Pairing of 6 active electrons in levels of a periodic 4×4 tight-binding lattice: quasi-spin bounds

The model keeps five levels at ε = 0, 2, 4, 6, 8 (in model units), with room for Ω = 1, 4, 6, 4, 1 time-reversed pairs. All 6 electrons are paired (seniority 0). With p_j pairs in level j, and S₊ = Σ S_j₊ creating a pair in any state,
H = 4 p₂ + 8 p₃ + 12 p₄ + 16 p₅ − G S₊S₋, G = 2.5.
Bound the lowest energy E in this sector.

Bounds are rounded outwards (lower ones down, upper ones up), and the terms that go into them to the safe side. Gaps come from the printed numbers, unless stated otherwise.

The levels are quasi-spins 1/2, 2, 3, 2, 1/2, with S_j₊S_j₋ = p_j(Ω_j − p_j + 1). The Fermi sea p = (1, 2, 0, 0, 0) gives E ≤ 8 − 2.5·(1·1 + 2·3) = −9.5. The total quasi-spin is ≤ 8, so its Casimir gives S₊S₋ ≤ 3·14 = 42 and E ≥ 8 − 2.5·42 = −97. The state φ that attains 42 fills each level to 3/16, and has energy (3/16)·128 − 105 ≤ −81.0.

Cauchy–Schwarz. With weights w = 0.079, 0.282, 0.356, 0.23, 0.053 of sum 1, S₊S₋ ≤ Σ S_j₊S_j₋/w_j, so H ≥ Σ f_j(p_j) with convex f_j:
f₁ = −(2.5/0.079) p(2 − p), increments −31.6
f₂ = 4 p − (2.5/0.282) p(5 − p), increments −31.5, −13.7, 4.0, 21.7
f₃ = 8 p − (2.5/0.356) p(7 − p), increments −34.1, −20.1, −6.0, 8.0, 22.0, 36.1
f₄ = 12 p − (2.5/0.23) p(5 − p), increments −31.5, −9.7, 12.0, 33.7
f₅ = 16 p − (2.5/0.053) p(2 − p), increments −31.2
The 3 smallest increments end at −31.5 (next: −31.5) and give p = (1, 0, 1, 1, 0), so E ≥ −31.65 + 0 − 34.14 − 31.48 + 0 ≥ −97.3.

Two-level pieces. Write H as a sum of four pieces, each with one step of the spectrum and a share of G, so that E is at least the sum of their minima. With q pairs above level k, a piece is tridiagonal in q, for two quasi-spins that Perron–Frobenius makes maximal.
k | piece | quasi-spins | q | lowest ≥
1 | 4 q − 0.575 S₊S₋ | 1/2, 15/2 | 2 to 3 | −13.246
2 | 4 q − 0.9 S₊S₋ | 5/2, 11/2 | 0 to 3 | −30.214
3 | 4 q − 0.775 S₊S₋ | 11/2, 5/2 | 0 to 3 | −29.456
4 | 4 q − 0.25 S₊S₋ | 15/2, 1/2 | 0 to 1 | −10.106
Piece 1 has diagonal (−8.675, −10.425) and off-diagonal −0.575·(√39). Shifted by 13.246, its pivots are 4.57, 9.1×10⁻⁵ > 0.
Piece 2 has diagonal (−8.1, −13.1, −14.5, −12.3) and off-diagonal −0.9·(√99, √160, √135). Shifted by 30.214, its pivots are 22.1, 13.5, 6.11, 0.0034 > 0.
Piece 4 has diagonal (−9.75, −3.25) and off-diagonal −0.25·(√39). Shifted by 10.106, its pivots are 0.356, 0.0091 > 0.
Summing all four, E ≥ −83.03.

Schur complement. The state φ draws 3 of 16 places without replacement, so its energy variance is (3·13/15)·[1280/16 − (128/16)²] ≤ 41.6. Orthogonal to φ the quasi-spin is ≤ 7, so S₊S₋ ≤ 2·13 and H ≥ 8 − 2.5·26 = −57. The lower root of (−81 − E)(−57 − E) = 41.6 gives E ≥ −82.63.

Barta. No off-diagonal element of H is positive, so E is at least the least local energy Hψ/ψ of any ψ > 0. With the amplitude Π x_j^p_j on each placement of the 3 pairs, Hψ/ψ = Σ 2ε_j p_j − G[3 + (Σ p_j/x_j)(Σ (Ω_j − p_j) x_j)]. For x = 1, 0.8919, 0.8036, 0.7312, 0.6702, the five lowest of the 25 fillings p and the highest are
(1, 2, 0, 0, 0): 8 − 2.5·(3 + 3.24241·10.2004) ≥ −82.185
(0, 3, 0, 0, 0): 12 − 2.5·(3 + 3.36361·10.3085) ≥ −82.185
(0, 0, 0, 2, 1): 40 − 2.5·(3 + 4.22733·10.8516) ≥ −82.184
(0, 0, 3, 0, 0): 24 − 2.5·(3 + 3.73321·10.5734) ≥ −82.182
(0, 0, 0, 3, 0): 36 − 2.5·(3 + 4.10285·10.7906) ≥ −82.181
(1, 0, 0, 1, 1): 28 − 2.5·(3 + 3.85971·10.5828) ≥ −81.617
So E ≥ −82.185.

The projected BCS state (S₁₊ + 0.9 S₂₊ + 0.81 S₃₊ + 0.73 S₄₊ + 0.67 S₅₊)³|0⟩/3! has a squared norm of about 169, the t³ coefficient of (1 + t) (1 + 0.81 t)⁴ (1 + 0.6561 t)⁶ (1 + 0.5329 t)⁴ (1 + 0.4489 t). It has ⟨p⟩ ≈ 0.263, 0.884, 1.11, 0.614, 0.132 and, from unrounded values, Σ 2ε_j⟨p_j⟩ ≤ 21.8732 and ⟨S₊S₋⟩ ≥ 41.56474, so E ≤ 21.8732 − 2.5·41.56474 ≤ −82.038. Barta's least and greatest local energies Hψ/ψ for a converged ψ > 0 (25 components, 10 ms) give −82.041 ≤ E ≤ −82.040, with ⟨p⟩ ≈ 0.264, 0.879, 1.10, 0.621, 0.132. That upper bound is a gain of 72.54 on the sea, of which this projected state misses 0.0028%.

The column G = 2.5 gives the gap from each lower bound above to −82.040, as a share of that gain. The other two use their own gains, and retuned, unrounded bounds.
method | G = 0.625 | G = 2.5 | G = 10 | time
Casimir | 119% | 21% | 4.7% | <1 ms
Cauchy–Schwarz | 48% | 21% | 18% | 40 ms
two-level pieces | 24% | 1.4% | 0.077% | 40 ms
Schur | 60% | 0.81% | 0.0085% | <1 ms
Barta | 5.9% | 0.20% | 0.011% | 20 ms